Order of two Bloch levels at Γ in a body-centred tetragonal lattice with space group I4₁/amd

A particle in the infinite continuum has H = −∇² + V, with

V = 1.5 C₁
C₁ = cos 2x sin y sin z + cos x cos 2y cos z

The coordinates are the phases bᵢ·r of the conventional cell's reciprocal basis, so ∇² = ∂x² + ∂y² + 0.25∂z², with energies in units of ħ²b₁²/2m. Reciprocal vectors G = (h, j, l) have integer entries with h + j + l even, and |G|² = h² + j² + 0.25l².

At Bloch vector k = (0, 0, 0), sector A is even under (x, y, z) → (−x, y, z), and odd under (−y + π/2, −x + π/2, −z + 3π/2) and (y + π/2, −x + π/2, z + 3π/2). Sector B is even under (−x, y, z), and odd under (−y + π/2, −x + 3π/2, z + π/2) and (x, y + π, −z). Bound their lowest levels, E_A and E_B, and Δ = E_B − E_A.

Bounds are rounded outwards (lower ones down, upper ones up). Percentages, and bounds on Δ for this V, come from the printed numbers.

Term by term V ≥ −(1.5×2) = −3, and subdividing the cell proves V ≥ v = −2.13.

Sector A has symmetrized waves of kinetic energy 1, 1.25, 3.25, …, of which nine are needed.

function | kinetic energy t | mean square
f₁ = cos 2z | 1 | 1/2
f₂ = cos 2x + cos 2y | 4 | 1
f₃ = cos 2x cos 2z − cos 2y cos 2z | 5 | 1/2
f₄ = cos 2x sin y sin z − cos x cos 2y cos z | 5.25 | 1/4
f₅ = cos 2x sin y sin 3z + cos x cos 2y cos 3z | 7.25 | 1/4
f₆ = cos 4x − cos 4y | 16 | 1
f₇ = cos 4x cos 2z + cos 4y cos 2z | 17 | 1/2
f₈ = cos 4x cos 2y + cos 2x cos 4y | 20 | 1/2
f₉ = cos 4x cos 2y cos 2z − cos 2x cos 4y cos 2z | 21 | 1/4

C₁f₁ = −(1/2) f₄ + (1/2) f₅
Vf₁ = −0.75 f₄ + 0.75 f₅
C₁f₄ = −(1/4) f₁ − (1/8) f₂ − (1/8) f₃ + (1/8) f₆ − (1/8) f₇ − (1/8) f₈ + (1/8) f₉
Vf₄ = −0.375 f₁ − 0.1875 f₂ − 0.1875 f₃ + 0.1875 f₆ − 0.1875 f₇ − 0.1875 f₈ + 0.1875 f₉

So f₁ has energy θ = 1, and squared couplings (after normalization) w₄ = 0.75²/2 = 0.28125 and w₅ = 0.75²/2 = 0.28125. Orthogonal to f₁ and f₄, H ≥ t + v ≥ 1.25 − 2.13 = −0.88. So E = −0.89 is a lower bound if the Schur complement of H − E on f₁ and f₄ is nonnegative. Each other function lowers that by at most the product of its couplings over t + v − E, which leaves 1/2 × [[a, b], [b, c]], with
a = 1.89 − 0.28125/6.01 ≥ 1.843
c = 3.07 − 0.0703125/2.76 − (9/256)/3.76 − 0.0703125/14.76 − (9/256)/15.76 − (9/256)/18.76 − (9/512)/19.76 ≥ 3.025
b = −0.375
As a > 0 and ac ≥ b², E_A ≥ −0.89. From above, f₁ + u f₄ has energy (1 − 0.75 u + 2.625 u²)/(1 + 0.5 u²), and u = 0.17 gives E_A ≤ 0.94.

Sector B starts at t = 1, 1.25, 2, …, of which nine are needed.

function | t | mean square
g₁ = sin 2z | 1 | 1/2
g₂ = cos x sin y | 2 | 1/4
g₃ = cos 2x sin 2z − cos 2y sin 2z | 5 | 1/2
g₄ = cos 2x sin y cos z + cos x cos 2y sin z | 5.25 | 1/4
g₅ = cos 2x sin y cos 3z − cos x cos 2y sin 3z | 7.25 | 1/4
g₆ = cos 3x sin y − cos x sin 3y | 10 | 1/2
g₇ = cos 4x sin 2z + cos 4y sin 2z | 17 | 1/2
g₈ = cos 3x sin 3y | 18 | 1/4
g₉ = cos 4x cos 2y sin 2z − cos 2x cos 4y sin 2z | 21 | 1/4

C₁g₁ = (1/2) g₄ − (1/2) g₅
Vg₁ = 0.75 g₄ − 0.75 g₅
C₁g₄ = (1/4) g₁ − (1/4) g₂ + (1/8) g₃ − (1/4) g₆ + (1/8) g₇ + (1/4) g₈ − (1/8) g₉
Vg₄ = 0.375 g₁ − 0.375 g₂ + 0.1875 g₃ − 0.375 g₆ + 0.1875 g₇ + 0.375 g₈ − 0.1875 g₉

Here θ = 1, and w₄ = 0.75²/2 = 0.28125 and w₅ = 0.75²/2 = 0.28125. Keeping g₁ and g₄, with E = −0.89 below 1.25 − 2.13:
a = 1.89 − 0.28125/6.01 ≥ 1.843
c = 3.07 − 0.0703125/0.76 − (9/256)/3.76 − 0.140625/8.76 − (9/256)/15.76 − 0.0703125/16.76 − (9/512)/19.76 ≥ 2.944
b = 0.375
As a > 0 and ac ≥ b², E_B ≥ −0.89. From above, g₁ + u g₄ has energy (1 + 0.75 u + 2.625 u²)/(1 + 0.5 u²), and u = −0.17 gives E_B ≤ 0.94.

So far −1.83 ≤ Δ ≤ 1.83, which leaves the order open. Now let P project on a sector's n functions of least kinetic energy, listed above or not. Ritz's upper bound ignores the rest. Schur's lower bound keeps the couplings to them, but lowers V to −2.13 among them. Aronszajn's lowers W = V + 2.13 ≥ 0 to WP(PWP)⁻¹PW, and also bounds the second level, which Temple's inequality needs.

sector | n | Ritz (upper) | Schur | Aronszajn | Temple | (upper − best lower)/splitting | time
A | 1 | 1.00 | −0.89 | −0.89 | no bound | 7285% | 4 ms
A | 3 | 1.00 | 0.81 | 0.82 | no bound | 694% | 4 ms
A | 7 | 0.934 | 0.867 | 0.870 | −0.973 | 247% | 4 ms
A | 16 | 0.88966 | 0.88895 | 0.88897 | 0.83963 | 2.7% | 5 ms
A | 37 | 0.889079 | 0.889040 | 0.889040 | 0.885291 | 0.15% | 8 ms
A | 84 | 0.88904397 | 0.88904392 | 0.88904392 | 0.88903608 | 0.00019% | 17 ms
B | 1 | 1.00 | −0.89 | −0.89 | no bound | 7285% | 4 ms
B | 3 | 0.98 | 0.78 | 0.80 | no bound | 694% | 4 ms
B | 7 | 0.913 | 0.843 | 0.848 | no bound | 251% | 4 ms
B | 17 | 0.8655 | 0.8627 | 0.8627 | 0.3026 | 11% | 5 ms
B | 38 | 0.863145 | 0.863096 | 0.863097 | 0.843223 | 0.19% | 8 ms
B | 84 | 0.86310043 | 0.86310030 | 0.86310030 | 0.86301253 | 0.00050% | 17 ms

Hence −0.02594367 ≤ Δ ≤ −0.02594349, and B is lower. Among all the levels at this k (uncertified), E_A is band 3 and E_B is band 2.

First-order perturbation theory gives Δ = 0, missing the splitting. Second order gives 1 − 0.28125/4.25 − 0.28125/6.25 ≈ 0.888824 for A, which is provably too low, by about 0.85% of |Δ|. For B it gives 1 − 0.28125/4.25 − 0.28125/6.25 ≈ 0.888824, which is provably too high, by about 99% of |Δ|.

With λV in place of V, second order predicts Δ ≈ 0 at every λ.

λ | certified Δ
−1 | [−0.0260, −0.0259]
0.25 | [−0.000009, −0.000008]
0.5 | [−0.000203, −0.000202]
1 | [−0.0260, −0.0259]
2 | [−0.426, −0.425]
4 | [−1.20, −1.19]